The head of the 1 ← 0 band of ¹³⁸La¹⁹F

For the ¹Σ⁺ state of ¹³⁸La¹⁹F, let ρ = r/(2.075 Å) > 0 be the scaled bond length and z = 1 − 1/ρ. At rotational quantum number J, in cm⁻¹,

H_J = 0.2345(−d²/dρ² + J(J + 1)/ρ²) + V, V = 346300z² − 359000z³ − 356000z⁴ − 155000z⁵ + 13000000z⁶.

The constant B = 0.2345 belongs to the reduced mass 16.698 u. V was fitted to CCSD(T)/def2-TZVPP energies from 1.86 to 2.40 Å (rms error 1 cm⁻¹ about its unrounded minimum) and made to keep a single well outside that range; the rounded numbers define H_J.

Its eigenvalues are E(v, J), v = 0, 1, …. The R branch has lines R(J) = E(1, J + 1) − E(0, J). Find a J at which they stop rising and turn back, and prove it. All claims are about this model, not about experiment.

Bounds, including derived ones, are rounded outwards (lower ones down, upper ones up). Widths come from the rounded bounds, not all of which are printed.

An uncertified grid solution has rotational constants B₀ = 0.233909 and B₁ = 0.232725. With m = J + 1 the lines are then near 565.47 + 0.466634m − 0.001184m², highest at J ≈ 196.1. The centrifugal term −4Dm³, with D = 0.2345²/346300 = 1.59×10⁻⁷, moves this to 172.0, and the grid's own lines peak at J = 169. A proof needs opposite signs for

R(169) − R(168) = E(1, 170) − E(1, 169) − E(0, 169) + E(0, 168),
R(170) − R(169) = E(1, 171) − E(1, 170) − E(0, 170) + E(0, 169).

Upper bounds alone decide neither. Sharp lower bounds up to v = 1 need a rough one on v = 2. Sturm's theorem gives V ≥ 270000(z + 0.0036)² − 17 on z < 1. This Kratzer potential has the exact levels 270000·1.0036²·(1 − g/n²) − 17, with g = 270000/0.2345 = 1151385.93 and n = v + ½ + √(g + (J + ½)²). Hence E(2, 168) ≥ 7745.1 (n = 1088.675942), E(2, 169) ≥ 7820.6 (n = 1088.831523), E(2, 170) ≥ 7896.5 (n = 1088.988002) and E(2, 171) ≥ 7972.8 (n = 1089.145378).

At J = 170, the 2 functions ρ^(1183.2 + k) exp(−1156ρ), k = 0, 1, have Ritz values θ = 6949.559, 7480.277, rounded up. The residuals (H − θᵢ)φᵢ of the Ritz vectors have the Gram matrix

G ≈ [59.14, −16.31; −16.31, 227.1].

The distances to 7896.5 are d = 946.9, 416.2. Lehmann's lower bounds are the eigenvalues of the matrix form of Temple's formula,

θᵢδᵢⱼ − Gᵢⱼ/√(dᵢdⱼ) ≈ [6949.496, 0.026; 0.026, 7479.731],

namely E(0, 170) ≥ 6949.496 and E(1, 170) ≥ 7479.731.

The table's first two rows take their upper bounds from ρ^1183.2 to ρ^1184.2, times exp(−1156ρ), and each later row adds one power at either end. Widths of enclosures are relative to 2B = 0.469, the spacing of lines near the band's origin. Bounds that are not printed are kept to 7 decimals. Lehmann's times leave out optimizing the Kratzer potential and the exponents.

lower bounds | width of E(0, 170) | width of E(1, 170) | R(169) − R(168) | R(170) − R(169) | time
Kratzer | 5440% | 14800% | [−95, 95] | [−95, 95] | 200 ms
Lehmann, 2 functions | 13% | 116% | [−0.7, 0.7] | [−0.7, 0.7] | 20 ms
Lehmann, 4 functions | 0.072% | 114% | [−0.6, 0.6] | [−0.6, 0.6] | 30 ms
Lehmann, 6 functions | 0.0047% | 0.075% | [−0.00025, 0.00054] | [−0.00341, −0.00267] | 30 ms
Lehmann, 8 functions | 2.1×10⁻⁵% | 0.0015% | [0.000129, 0.000143] | [−0.003061, −0.003044] | 30 ms
Lehmann, 10 functions | 2.1×10⁻⁵% | 2.1×10⁻⁵% | [0.0001367, 0.0001371] | [−0.0030521, −0.0030516] | 40 ms

Both signs are first decided with 8 functions. The last row gives

J | E(0, J) | E(1, J + 1) | R(J)
168 | [6797.1426125, 6797.1426126] | [7404.1510734, 7404.1510735] | [607.0084608, 607.0084610]
169 | [6873.1258279, 6873.1258280] | [7480.1344257, 7480.1344258] | [607.0085977, 607.0085979]
170 | [6949.5217796, 6949.5217797] | [7556.5273255, 7556.5273257] | [607.0055458, 607.0055461]

So the R branch of ¹³⁸La¹⁹F turns back at J = 169, about 41.5 cm⁻¹ above the band's origin. The rigid estimate 196.1 is 27 lines too late, and the corrected one, 172.0, is 3 lines too late.

Gaps and ratios use the printed bounds unless stated. Intermediate decimals and uncertified values are each rounded from full precision, but the formula for the lines and both estimates of J use the printed constants.